A Delsarte–Yudin test of orthogonal simplices with 4, 4 and 5 vertices as a ground state of 1/r⁴ on S⁹

N = 13 classical particles lie on the unit sphere in ℝ¹⁰, and r is the chord between two. The energy E sums 1/r⁴ over all 78 pairs, and E₀ is its minimum. The candidate is the vertices of regular simplices of 4, 4 and 5 points, centred at 0 in mutually orthogonal subspaces.

Bounds are rounded outwards (lower ones down, upper ones up). Unlike other decimals, differences from a bound (also as percentages) use its printed value.

The simplices contain 12 pairs with inner product −1/3 and 10 pairs with inner product −1/4, and the other 56 pairs are orthogonal.

With t = x·y = 1 − r²/2, a pair has f(t) = 1/(2 − 2t)². The zonal polynomials of S⁹ are P₁ = t, P₂ = (10t² − 1)/9, P₃ = (4t³ − t)/3, P₄ = (56t⁴ − 24t² + 1)/33, P₅ = (224t⁵ − 140t³ + 15t)/99, … Decimals are calculated from unrounded values, and then rounded.
t | partners n (mean) | f | P₂ | P₃ | P₄ | P₅
−1/3 | 24/13 | 9/64 | 1/81 | 5/81 | −79/2673 | −179/24057
−1/4 | 20/13 | 4/25 | −1/24 | 1/16 | −3/352 | −19/1056
0 | 112/13 | 1/4 | −1/9 | 0 | 1/33 | 0
So E/N = ½ Σ n f = 1383/1040. The candidate's structure factors S_k = 1 + Σ n P_k are S₁ = 0, S₂ = 1/702, S₃ = 1699/1404, S₄ = 110585/92664, S₅ = 61495/64152, so it's a 1-design. Any configuration's S_k are sums of squares, and for h = Σ c_k P_k,
2E/N = 13c₀ − h(1) + Σ n (f − h) + Σ_(k≥1) c_k S_k.
A bound needs h ≤ f and c₁, c₂, … ≥ 0.

Interpolating f at its own −1/3, −1/3, −1/4, −1/4, 0, 0 gives Newton coefficients 9/64, 27/128, 207/800, 279/1000, 369/1000, 459/1000, and h = 55557/160000 + (69577/89600) P₁ + 1.02045 P₂ + (11799/12800) P₃ + (59697/112000) P₄ + (45441/224000) P₅. It proves E₀/N ≥ 0.3560, and misses the candidate by (c₂S₂ + c₃S₃ + c₄S₄ + c₅S₅)/2 ≈ 0.974.

In an ideal 2-design, the 12 partners would have Σt = −1, Σt² = 3/10. Radau quadrature puts them at −1 and the root of 110t + 7, that is at −1, −0.0636, with weights 0.25, 11.75. Let h touch f nearby. The divided differences of f at −1, −1/15, −1/15 are
order 0: 1/16, 225/1024, 225/1024
order 1: 345/2048, 3375/8192
order 2: 4275/16384
Newton's products expand as
t + 1 = 1 + P₁
(t + 1)(t + 1/15) = 1/6 + (16/15) P₁ + (9/10) P₂
So h = 8993/32768 + (915/2048) P₁ + (7695/32768) P₂. The slack f − h = (225/16384)(t + 1)(t + 1/15)²(27 − 19t)/(1 − t)² is nonnegative on [−1, 1). Hence E₀/N ≥ (13c₀ − h(1))/2 = (13 × 8993/32768 − 979/1024)/2, and
1.3058 ≤ E₀/N ≤ 1.3299.

These bounds differ by 0.0241, which is 2.3% of the 1.07 saved over random positions. Of the slack, 47.1% comes from t = −1/3, 22.6% from t = −1/4, 29.6% from t = 0 and 0.7% from S₂. The candidate is not a ground state: numerical descent reaches a verified E/N ≤ 1.3259, which is below the candidate's E/N by 0.00391, or 16% of the gap. So 1.3058 ≤ E₀/N ≤ 1.3259.

Lower degrees give 1.278 (degree 1, contacts at −0.083).